Quenched free energy of a disordered three-state Potts ladder

Each site of an infinite two-leg ladder has one of three colours. A step adds a rung, with weight u if its colours agree or v if not, times x for each leg along which the colour repeats. Steps are independently of type A with (u, v) = (1, 4) or B with (u, v) = (4, 1), with probabilities 4/5 and 1/5, and x = 4 throughout. Bound γ = lim ⟨ln Z⟩/N = −βf per step.

Bounds are rounded outwards (lower ones down, upper ones up), as are the least and greatest ratios below. Gaps come from the printed numbers.

The state is the last rung, alike or unlike. From the old state (row) to the new (column), the transfer matrices are A = [18 72; 9 108] and B = [72 18; 36 27].

By Jensen, averaging Z itself bounds γ from above: (4/5)A + (1/5)B = [144 306; 72 459]/5 has the characteristic polynomial 25λ² − 3015λ + 44064 and top eigenvalue (603 + 27√257)/10 ≈ 103.5843, so γ ≤ 4.6404. Multiplying each type's matrix by some c > 0 only adds ⟨ln c⟩ to γ, but can improve this annealed bound (Morita). Annealing shifts the types' frequencies to 0.881 and 0.119, and c = (3, 5) counters that. It gives [576 954; 288 1431]/5, with eigenvalue (2007 + 9√22593)/10 ≈ 335.9787, and subtracting (4/5) ln 3 + (1/5) ln 5 leaves γ ≤ 4.6163. Such weights on runs of 2, 3 and 4 steps give 4.614728, 4.6146982 and 4.6146975. From below, ln Z is convex in the entries' logarithms, so each entry may be replaced by its geometric mean: [23.7511 54.5658; 11.8756 81.8487] has eigenvalue 91.4242, and γ ≥ 4.5155.

End the product of matrices with the column e = (3, 4), which doesn't change γ. A step M after the k steps W multiplies Z by a weighted mean of the ratios of WMe's components to We's, whatever came earlier. So the mean logarithms of the least and greatest ratio bound γ.
k = 0: Ae = (342, 459): 114 to 459/4; Be = (288, 216): 54 to 96. So (4/5) ln 114 + (1/5) ln 54 ≤ γ ≤ (4/5) ln(459/4) + (1/5) ln 96, or 4.586 ≤ γ ≤ 4.708.
k = 1: AAe = (39204, 52650): 2178/19 to 1950/17; ABe = (20736, 25920): 960/17 to 1152/19; BAe = (32886, 24705): 1827/16 to 915/8; BBe = (24624, 16200): 75 to 171/2. So (16/25) ln(2178/19) + (4/25) ln(960/17) + (4/25) ln(1827/16) + (1/25) ln 75 ≤ γ ≤ (16/25) ln(1950/17) + (4/25) ln(1152/19) + (4/25) ln(915/8) + (1/25) ln(171/2), or 4.610 ≤ γ ≤ 4.629.
k = 2: AAAe = (4496472, 6039036): 114.694 to 114.702; AABe = (2239488, 2985984): 56.713 to 57.124; ABAe = (2370708, 2964114): 7317/64 to 114.357; ABBe = (1609632, 1971216): 1521/20 to 621/8; BAAe = (3770388, 2832894): 114.650 to 114.669; BABe = (1959552, 1446336): 58.544 to 1728/29; BBAe = (2812482, 1850931): 114.217 to 114.255; BBBe = (2064528, 1323864): 2043/25 to 1593/19. The unrounded ratios give 4.6141 ≤ γ ≤ 4.6166.
k = 3: AAAAe = (515747088, 692684136): 114.700 to 114.702; AAABe = (255301632, 342641664): 56.737 to 56.779; AABAe = (256088952, 341460684): 114.351 to 114.355; AABBe = (170900928, 227378016): 76.148 to 1221/16; ABAAe = (271835352, 339886044): 114.664 to 114.667; ABABe = (139408128, 173840256): 58.648 to 58.805; ABBAe = (183891708, 225212886): 114.244 to 114.251; ABBBe = (132479712, 161558064): 81.958 to 1893/23; BAAAe = (432448632, 324926964): 114.696 to 114.698; BAABe = (214990848, 161243136): 56.918 to 57.021; BABAe = (224045028, 165376566): 114.334 to 114.342; BABBe = (151375392, 111169584): 76.862 to 309/4; BBAAe = (322460028, 212222106): 114.653 to 114.657; BBABe = (167121792, 109594944): 59.210 to 59.422; BBBAe = (235815462, 151224489): 114.222 to 114.230; BBBBe = (172475568, 110067336): 83.140 to 4929/59. The unrounded ratios give 4.61462 ≤ γ ≤ 4.61497.

Gaps are relative to the plain annealed bound's excess over the last row's midpoint, 0.0257.
k | sequences | γ ≥ | γ ≤ | gap | time
3 | 16 | 4.61462 | 4.61497 | 1.4% | <0.01 s
4 | 32 | 4.614686 | 4.614736 | 0.19% | <0.01 s
5 | 64 | 4.6146958 | 4.6147028 | 0.027% | <0.01 s
6 | 128 | 4.61469719 | 4.61469817 | 0.0038% | <0.01 s

The periodic chain AABAA grows at 4.6009 per step, below γ. Long pure stretches, with eigenvalues 63 + 9√33 and (99 + 9√57)/2, give 4.6788, above γ.